A Peierls distortion of the spinless t–V model on the square-octagon lattice at n = 1/2

Spinless fermions move on an infinite two-dimensional lattice with sites A, B, C and D in each cell. Each cell's bonds, with the far end's cell offset in brackets, are of two types:
  α (in squares): A–B, A–D, B–C, C–D, with t = 1, V = 4
  β (between squares): A–C(1,0), B–D(0,1), with t = 0.5, V = 2
Each site has three bonds.

  H = Σ_bonds [−t T_ij + V q_i q_j],

with T_ij = c†_i c_j + h.c. and q_i = n_i − ½. There are n = 1/2 fermions per site, or 2 per cell, and e is the ground-state energy per site. A static distortion multiplies t by 1 + u on A–B and C–D, and by 1 − u on A–D and B–C, at an elastic cost Ku² per site, with |u| ≤ 1. For which K does the minimum of Φ = e(u) + Ku² provably lie at u ≠ 0, and where?

Bounds on e, Φ and |u| are rounded outwards (lower ones down, upper ones up), and the limits on K down. Gaps come from the printed numbers.

Lower bounds come from Anderson's argument. In a symmetry-averaged state equivalent terms have equal means, so one cell of H has the same mean as any cluster operator h with the same total coefficient for each type of term. That mean is at least the lowest level of h over all particle numbers. All sites are equivalent. At u ≠ 0 only the symmetries that keep the distortion count, so some types split. The coefficients are optimized on the sites A00 B00 C00 D00 C01 D01, and then on A00 B00 C00 D00 A01 B01 C01 D01 A10 B10 C10 D10 C11, in 3 s a point. Sites are named by position, so B10 is site B of cell (1,0). Upper bounds are from mean-field states or strips in matrix-product states of bond dimension up to 64. The gap between the two is given relative to the energy 1.4172 that the undistorted trial state gains over uncorrelated sites, filled at random. These have energy 0.

At u = 0, with sites numbered from 1 as listed, the coefficients on six sites round to
  h = −2.24(T_12 + T_23)/2 − 1.46(T_14 + T_34)/2 − 0.3 T_56 − T_26 + 16.47(q_1 q_2 + q_2 q_3)/2 − 0.39(q_1 q_4 + q_3 q_4)/2 − 0.08 q_5 q_6 + 4 q_2 q_6.
With 0, 1, 2, … fermions the lowest levels are about 5.00, −5.73, −5.788, −5.788, −5.788, −5.73, 5.00. The proved minimum gives e ≥ −5.7885/4 ≥ −1.4472.

At u = 0.5, the coefficients on six sites round to
  h = −1.93 T_12 − 0.86 T_34 − 0.21 T_56 − 0.43 T_14 − 0.57 T_23 − T_26 + 9.83 q_1 q_2 − 1.76 q_3 q_4 − 0.07 q_5 q_6 + 1.19 q_1 q_4 + 6.81 q_2 q_3 + 4 q_2 q_6.
The levels are about 5.00, −6.133, −6.135, −6.134, −6.135, −6.133, 5.00. The proved minimum gives e ≥ −6.1350/4 ≥ −1.5338. A separate certificate, not shown, has less rounded coefficients, and its own minimum over all particle numbers gives −1.5335.

The table's other lower bounds, including all those on 13 sites, come from separate certificates that are not shown. Unless stated otherwise, what follows uses the better lower bound in each row.
u | lower bound, 6 sites | lower bound, 13 sites | upper bound | gap
0 | −1.4472 | −1.4219 | −1.4172 | 0.33%
0.1 | −1.4481 | −1.4241 | – | –
0.2 | −1.4625 | −1.4316 | −1.4248 | 0.48%
0.3 | −1.4825 | −1.4447 | −1.4343 | 0.73%
0.4 | −1.5064 | −1.4636 | −1.4475 | 1.1%
0.5 | −1.5335 | −1.4881 | −1.4642 | 1.7%
0.6 | −1.5636 | −1.5175 | −1.4843 | 2.3%
0.8 | −1.6311 | −1.5868 | −1.5340 | 3.7%
1 | −1.7063 | −1.6654 | – | –

The lattice distorts if some trial state has Φ below the lower bound at u = 0:
  u = 0.2: (−1.4219 + 1.4248)/0.2² proves it for K < 0.072
  u = 0.3: (−1.4219 + 1.4343)/0.3² proves it for K < 0.137
  u = 0.4: (−1.4219 + 1.4475)/0.4² proves it for K < 0.160
  u = 0.5: (−1.4219 + 1.4642)/0.5² proves it for K < 0.169
  u = 0.6: (−1.4219 + 1.4843)/0.6² proves it for K < 0.173
  u = 0.8: (−1.4219 + 1.5340)/0.8² proves it for K < 0.175
So u ≠ 0 for every K < 0.175. The bound from six sites would reach K < 0.135. If the trial energy at u = 0 were exact, the limit would be 0.190.

A symmetry reverses u, and e is concave in u since H is linear in it. So between grid points e lies above the chords of the lower bounds. At K = 0.14 the best trial state has Φ ≤ −1.5340 + 0.14 × 0.8² ≤ −1.4444.
range of u | slope of the chord | Φ is at least | verdict
0 to 0.1 | −0.022 | −1.4228 | excluded
0.1 to 0.2 | −0.075 | −1.4260 | excluded
0.2 to 0.3 | −0.131 | −1.4321 | excluded
0.3 to 0.4 | −0.189 | −1.4412 | excluded
0.4 to 0.5 | −0.245 | −1.4531 | possible
0.5 to 0.6 | −0.294 | −1.4671 | possible
0.6 to 0.8 | −0.3465 | −1.4972 | possible
0.8 to 1 | −0.393 | −1.5254 | possible
Solving for the crossings, and rounding outwards, leaves 0.42 ≤ |u| ≤ 1.

At K = 0.096, u = 0.8 gives Φ ≤ −1.4725, which leaves 0.54 ≤ |u| ≤ 1. At K = 0.3, u = 0 gives Φ ≤ −1.4172, which leaves |u| ≤ 0.36. At K = 0.9, u = 0 gives Φ ≤ −1.4172, which leaves |u| ≤ 0.09.